Counting the levels of SH¹⁶⁺ under −8 at R = 0.5

An electron in ℝ³ has H = −½Δ − 16/r_A − 1/r_B in atomic units, with A and B fixed 0.5 apart. How many states, not counting spin, lie below E = −8?

Intervals for energies are rounded outwards (lower ends down, upper ends up). The percentage comes from the printed numbers.

The united atom, of charge 17, has n < 17/4 there, or 1 + 4 + 9 + 16 = 30 states. The classical phase space holds 25.3. None of this is a proof.

With ξ = (r_A+r_B)/0.5, η = (r_B−r_A)/0.5 and axial angular momentum ±m, 2r_Ar_B(H + 8) splits into
X = −∂(ξ²−1)∂ + m²/(ξ²−1) + (ξ²−1) − 8.5ξ and Y = −∂(1−η²)∂ + m²/(1−η²) + (1−η²) − 7.5η.
Its positive prefactor keeps the number of negative directions, so each pair of eigenvalues with αᵢ + βⱼ < 0 is one level under −8, whose united-atom name has l = j+m and n = i+l+1. On Laguerre and Legendre series X and Y are diagonal plus squares. Dropping all squares gives αᵢ ≥ 2(2i+m+1) − m²/4 − 22.3125 and βⱼ ≥ l(l+1) − 7.5. Keeping the squares among the first N and L coefficients raises these floors, and setting the other coefficients to zero gives ceilings. That brackets the number of levels at each m:
N | L | m=0 | m=1 | m=2 | m=3 | m≥4 | states | time
0 | 0 | 0–26 | 0–19 | 0–11 | 0–6 | 0–1 | 0–100 | 1 ms
2 | 3 | 5–21 | 3–11 | 3–4 | 1 | 0 | 19–53 | 6 ms
3 | 5 | 9–16 | 6–8 | 3 | 1 | 0 | 29–40 | 7 ms
4 | 7 | 10–14 | 6–7 | 3 | 1 | 0 | 30–36 | 10 ms
5 | 9 | 10–12 | 6 | 3 | 1 | 0 | 30–32 | 10 ms
6 | 12 | 10–11 | 6 | 3 | 1 | 0 | 30–31 | 10 ms
8 | 16 | 10 | 6 | 3 | 1 | 0 | 30 | 20 ms

Here are the eigenvalues, each certified to a unit in its last place, and the last β with which each α has a negative sum. All of them grow with m, so the first empty m ends the list.
m = 0: α = −15.0, −9.2, −4.4, 2.5, 11.2, …; β = −3.8, 3.1, 7.8, 13.1, 20.9, …. −15.0 pairs up to 13.1 (1sσ to 4fσ); −9.2 pairs up to 7.8 (2sσ to 4dσ); −4.4 pairs up to 3.1 (3sσ, 4pσ); 2.5 pairs up to −3.8 (4sσ).
m = 1: α = −14.9, −8.3, −1.8, 6.2, …; β = 0.4, 6.8, 13.0, 20.8, …. −14.9 pairs up to 13.0 (2pπ to 4fπ); −8.3 pairs up to 6.8 (3pπ, 4dπ); −1.8 pairs up to 0.4 (4pπ).
m = 2: α = −14.5, −7.1, 0.7, …; β = 5.6, 12.6, 20.7, …. −14.5 pairs up to 12.6 (3dδ, 4fδ); −7.1 pairs up to 5.6 (4dδ).
m = 3: α = −14.0, −5.7, …; β = 12.1, 20.6, …. −14.0 pairs up to 12.1 (4fφ).
m = 4: α = −13.3, …; β = 20.4, …. No sum is negative.
That makes exactly 10 + 2×(6 + 3 + 1) = 30 states.

The last level in is 4sσ, in [−8.63, −8.62], and the first out is 5dσ, in [−5.93, −5.92]. Phase space was 16% too low.

At R = 1, X's last terms become 4(ξ²−1) − 17ξ, and Y's 4(1−η²) − 15η.
m = 0: α = −18.7, −12.7, −4.0, 7.4, 21.0, …; β = −8.9, 2.4, 10.9, 16.5, 23.4, …. −18.7 pairs up to 16.5 (1sσ to 4fσ); −12.7 pairs up to 10.9 (2sσ to 4dσ); −4.0 pairs up to 2.4 (3sσ, 4pσ); 7.4 pairs up to −8.9 (4sσ).
m = 1: α = −17.7, −9.5, 0.9, 13.5, …; β = −2.5, 7.7, 15.6, 23.3, …. −17.7 pairs up to 15.6 (2pπ to 4fπ); −9.5 pairs up to 7.7 (3pπ, 4dπ); 0.9 pairs up to −2.5 (4pπ).
m = 2: α = −16.2, −6.2, 5.6, …; β = 4.5, 14.2, 23.0, …. −16.2 pairs up to 14.2 (3dδ, 4fδ); −6.2 pairs up to 4.5 (4dδ).
m = 3: α = −14.3, −2.9, …; β = 12.4, 22.3, …. −14.3 pairs up to 12.4 (4fφ).
m = 4: α = −12.3, …; β = 21.5, …. No sum is negative.
That makes exactly 10 + 2×(6 + 3 + 1) = 30 states.

At R = 2, X's last terms become 16(ξ²−1) − 34ξ, and Y's 16(1−η²) − 30η.
m = 0: α = −30.2, −18.1, −1.7, 17.9, 40.3, …; β = −19.6, −0.1, 16.1, 27.6, 33.4, …. −30.2 pairs up to 27.6 (1sσ to 4fσ); −18.1 pairs up to 16.1 (2sσ to 4dσ); −1.7 pairs up to −0.1 (3sσ, 4pσ); 17.9 pairs up to −19.6 (4sσ).
m = 1: α = −25.5, −10.9, 7.3, 28.3, …; β = −9.0, 9.0, 23.3, 33.1, …. −25.5 pairs up to 23.3 (2pπ to 4fπ); −10.9 pairs up to 9.0 (3pπ, 4dπ); 7.3 pairs up to −9.0 (4pπ).
m = 2: α = −20.5, −3.7, 16.1, …; β = 1.9, 18.4, 31.3, …. −20.5 pairs up to 18.4 (3dδ, 4fδ); −3.7 pairs up to 1.9 (4dδ).
m = 3: α = −15.2, 3.5, …; β = 13.2, 28.6, …. −15.2 pairs up to 13.2 (4fφ).
m = 4: α = −9.6, …; β = 25.1, …. No sum is negative.
That makes exactly 10 + 2×(6 + 3 + 1) = 30 states.